The magnetization curve of a spin-½ Heisenberg strip with four sites, one square and one pendant spin per cell

Each cell n ∈ ℤ has spins aₙ, bₙ, cₙ and dₙ of length ½ (ħ = 1), and

H = H₀ − h Sᶻ_total, with H₀ = Σₙ [0.5 (aₙ·bₙ + bₙ·cₙ) + aₙ·aₙ₊₁ + bₙ·bₙ₊₁ + cₙ·dₙ].

Bound M, the ground state's Sᶻ per cell, for h ≥ 0.

Bounds on energies, M and h are rounded outwards (lower ones down, upper ones up). Widths come from the printed bounds.

Let e(h) be the ground-state energy per cell. At h = 2, the translates of

K = 0.25 a₁·b₁ + 0.25 a₂·b₂ + a₁·a₂ + 0.5 b₁·c₁ + b₁·b₂ + c₁·d₁ − aᶻ₁ − aᶻ₂ − 1.15 bᶻ₁ − 0.85 bᶻ₂ − 2 cᶻ₁ − 2 dᶻ₁

add up to H. The lowest sectors of K begin at −2.336 for total Sᶻ = 0 (20 states), −3.302 for 1 (15), −3.3431 for 2 (6) and −3 for 3 (1). So e(2) ≥ −3.344.

Below, L ≤ e comes in the same way from clusters of up to eleven spins, with optimized weights. These are separate certificates, which are not printed, and L(2) = −3.25 improves on the bound from K. A matrix-product state with ⟨H₀⟩ ≤ ε and magnetization m (both rounded safely) gives e ≤ U = ε − hm, rounded up. Reversing all spins shows that M ≥ 0 for h > 0. A ground state at h is a trial state at h′, so (h′ − h)M ≤ U(h) − L(h′), and the best h′ on each side gives the last column. A cluster certificate proves M = 2 for h > 2.680.

h | ε | m | U | L | proved M
0 | −1.7425 | 0 | −1.7425 | −1.848 | within ±0.25
0.25 | −1.735 | 0.0393 | −1.7448 | −1.856 | 0 to 0.37
0.5 | −1.7034 | 0.1235 | −1.7651 | −1.88 | 0 to 0.50
0.75 | −1.632 | 0.2354 | −1.8085 | −1.927 | 0 to 0.83
1 | −1.281 | 0.6234 | −1.9044 | −2.015 | 0.06 to 1.35
1.25 | −0.6544 | 1.1914 | −2.1436 | −2.26 | 0.51 to 1.48
1.5 | −0.4576 | 1.3362 | −2.4619 | −2.586 | 0.89 to 1.58
1.75 | −0.2853 | 1.4422 | −2.8091 | −2.918 | 1.09 to 1.67
2 | −0.0733 | 1.5551 | −3.1835 | −3.25 | 1.23 to 1.76
2.25 | 0.1877 | 1.6779 | −3.5875 | −3.645 | 1.35 to 1.83
2.5 | 0.4917 | 1.8058 | −4.0228 | −4.061 | 1.54 to 1.91
2.75 | 1 | 2 | −4.5 | −4.5 | 2

The trial magnetization rises at every step of this grid until it saturates.

At h = 1.25, the rows 1 and 2 give (−2.015 + 2.1436)/0.25 ≤ M ≤ (−2.1436 + 3.25)/0.75. That interval depends on the cluster (a run of sites in the order a₁, b₁, c₁, d₁, a₂, …) as follows.

best of up to three clusters of each length, by the sum of both L | L(1) | L(2) | M(1.25) | width, as a part of saturation | time
a₁…b₂ | −2.323 | −3.344 | 0 to 1.61 | 81% | 0.04 s
a₁…c₂ | −2.318 | −3.341 | 0 to 1.60 | 80% | 0.1 s
a₁…d₂ | −2.317 | −3.34 | 0 to 1.60 | 80% | 0.07 s
b₁…b₃ | −2.172 | −3.27 | 0 to 1.51 | 76% | 0.4 s
a₁…b₃ | −2.015 | −3.25 | 0.51 to 1.48 | 49% | 1 s

The rounded table can't prove an exactly flat plateau, but it limits how wide one can be. A state of magnetization M has ⟨H₀⟩ ≥ L + hM for every row of the first table. To be a ground state it must lie at or below every trial energy, which is possible only between the fields listed here for chosen values of M.

M | ⟨H₀⟩ ≥ | lowest h | highest h
0 | −1.848 | 0 | (−1.281 + 1.848)/0.6234 ≤ 0.91
1 | −1.01 | (−1.01 + 1.632)/(1 − 0.2354) ≥ 0.81 | (−0.2853 + 1.01)/(1.4422 − 1) ≤ 1.64